Entropy of a five-state model with exclusions on the square lattice

Each site of the infinite square lattice is in one of the states a, b, c, d, e. Nearest neighbours must form one of the pairs aa, ab, ac, ad, bb, be, ee, in either order. All allowed configurations have weight 1. Bound κ = lim Z^(1/N), where Z sums these weights on a rectangle of N sites with free boundaries. The entropy per site is ln κ.

Bounds are rounded outwards (lower ones down, upper ones up). Gaps and percentages come from the printed numbers.

Let λₙ and μₙ be the growth factors of Z per row on an open strip and on a cylinder, with rows of n sites. Building Z column by column instead uses a matrix S that is symmetric, because the weights are mirror symmetric. Rayleigh's principle for S, with half of a strip as trial vector, gives κ^(n−m) ≥ λₙ/λₘ for odd m < n, and tr Sⁿ gives κⁿ ≤ μₙ for even n (Calkin–Wilf).

Each growth factor is the top eigenvalue of a transfer matrix T. Rows equivalent under spatial symmetry or exchanging c with d form one class, as do those joined by a slash, which continue alike. Entry (i, j) sums the weights of all rows of class j that can follow one of class i. Rows that are forbidden, or that nothing can follow, are left out.

Strip of 1, on a, b, c, e: T = [1 1 2 0; 1 1 0 1; 1 0 0 0; 0 1 0 1] has the characteristic factor x³ − 3x² − x + 5, so λ₁ ≈ 2.6751.
Strip of 2, on aa, ab, ac, bb, be, ee: T = [1 2 4 1 0 0; 1 2 2 1 1 0; 1 1 2 0 0 0; 1 2 0 1 2 1; 0 1 0 1 2 1; 0 0 0 1 2 1] maps (18, 17, 9, 17, 11, 8) to (105, 98, 53, 99, 64, 47), so 98/17 ≤ λ₂ ≤ 53/9. Numerically, λ₂ ≈ 5.8197. Closing it changes nothing, so μ₂ = λ₂.
Strip of 3, on aaa, aab, aac, aba, abb, abe, aca, bab, bac, bbb, bbe, beb, bee, cac/cad, ebe, eee: T = [1 2 4 1 2 0 2 1 4 1 0 0 0 4 0 0; 1 2 2 1 2 1 2 1 2 1 1 0 0 0 0 0; 1 1 2 1 1 0 2 0 0 0 0 0 0 0 0 0; 1 2 4 1 2 0 0 1 4 1 0 1 0 4 0 0; 1 2 2 1 2 1 0 1 2 1 1 1 1 0 0 0; 0 1 0 0 1 1 0 1 2 1 1 1 1 0 0 0; 1 2 4 0 0 0 0 1 4 0 0 0 0 4 0 0; 1 2 0 1 2 2 2 1 0 1 2 0 0 0 1 0; 1 1 0 1 1 1 2 0 0 0 0 0 0 0 0 0; 1 2 0 1 2 2 0 1 0 1 2 1 2 0 1 1; 0 1 0 0 1 1 0 1 0 1 2 1 2 0 1 1; 0 0 0 1 2 2 0 0 0 1 2 1 2 0 1 1; 0 0 0 0 1 1 0 0 0 1 2 1 2 0 1 1; 1 0 0 1 0 0 2 0 0 0 0 0 0 0 0 0; 0 0 0 0 0 0 0 1 0 1 2 1 2 0 1 1; 0 0 0 0 0 0 0 0 0 1 2 1 2 0 1 1] maps (28, 24, 13, 27, 24, 14, 18, 24, 12, 25, 16, 17, 12, 7, 11, 9) to (364, 316, 165, 345, 309, 180, 228, 307, 153, 321, 204, 221, 156, 91, 142, 118), so 228/18 ≤ λ₃ ≤ 316/24. Numerically, λ₃ ≈ 12.878.
Cylinder of 3, on aaa, aab, aac, abb, bbb, bbe, bee, eee: T = [1 3 6 3 1 0 0 0; 1 3 4 3 1 1 0 0; 1 2 4 1 0 0 0 0; 1 3 2 3 1 2 1 0; 1 3 0 3 1 3 3 1; 0 1 0 2 1 3 3 1; 0 0 0 1 1 3 3 1; 0 0 0 0 1 3 3 1] maps (42, 41, 23, 42, 47, 32, 25, 21) to (476, 462, 258, 473, 530, 364, 281, 239), so 258/23 ≤ μ₃ ≤ 239/21. Numerically, μ₃ ≈ 11.280.
Cylinder of 4, on aaaa, aaab, aaac, aabb, abab, abac, abbb, abeb, acac/acad, bbbb, bbbe, bbee, bebe, beee, eeee: T = [1 4 8 4 2 8 4 0 8 1 0 0 0 0 0; 1 4 6 4 2 6 4 1 4 1 1 0 0 0 0; 1 3 6 2 1 4 1 0 4 0 0 0 0 0 0; 1 4 4 4 2 4 4 2 0 1 2 1 0 0 0; 1 4 4 4 2 4 4 2 4 1 2 0 1 0 0; 1 3 4 2 1 4 1 1 4 0 0 0 0 0 0; 1 4 2 4 2 2 4 3 0 1 3 2 1 1 0; 0 1 0 2 1 2 3 3 0 1 3 2 1 1 0; 1 2 4 0 1 4 0 0 4 0 0 0 0 0 0; 1 4 0 4 2 0 4 4 0 1 4 4 2 4 1; 0 1 0 2 1 0 3 3 0 1 4 4 2 4 1; 0 0 0 1 0 0 2 2 0 1 4 4 2 4 1; 0 0 0 0 1 0 2 2 0 1 4 4 2 4 1; 0 0 0 0 0 0 1 1 0 1 4 4 2 4 1; 0 0 0 0 0 0 0 0 0 1 4 4 2 4 1] maps (34, 31, 19, 28, 30, 18, 28, 17, 13, 30, 20, 15, 15, 12, 10) to (872, 783, 479, 709, 761, 458, 714, 435, 326, 768, 510, 376, 378, 303, 258), so 376/15 ≤ μ₄ ≤ 258/10. Numerically, μ₄ ≈ 25.362.

Each eigenvalue lies between a Rayleigh quotient and the largest ratio (Tv)ᵢ/vᵢ of a positive vector (Collatz–Wielandt), and what follows uses those enclosures unrounded, or the exact values. The table takes the best m, and gives the least gap so far in ln κ over the entropy, Δ ≈ 0.798 per site. The time at n = 5 includes finding μ₅.
n | m | κ ≥ | κ ≤ | gap/Δ | time
2 | 1 | 2.1754 | 2.4125 | 13% | <0.01 s
3 | 1 | 2.1940 | – | 12% | <0.01 s
4 | 3 | 2.2179 | 2.2442 | 1.5% | 0.01 s
5 | 3 | 2.2187 | – | 1.4% | 0.05 s
6 | 5 | 2.2200 | 2.2255 | 0.31% | 0.4 s
7 | 5 | 2.2202 | – | 0.30% | 0.5 s
8 | 7 | 2.2204 | 2.2219 | 0.085% | 14 s

The trial vector may also weight the states a, b, c, d, e along each side of the strip: (3, 3, 2, 2, 2) lifts √(λ₃/λ₁) from 2.1940 to 2.2190, and (3, 3, 2, 2, 2) lifts √(λ₅/λ₃) from 2.2187 to 2.2205.

Altogether 2.2205 ≤ κ ≤ 2.2219, so 0.79773 ≤ ln κ ≤ 0.79837. Averaging each interaction independently, like Pauling, gives κ ≈ 5 × (11/25)² = 0.96800, whose logarithm lies 104% of Δ below the lower bound.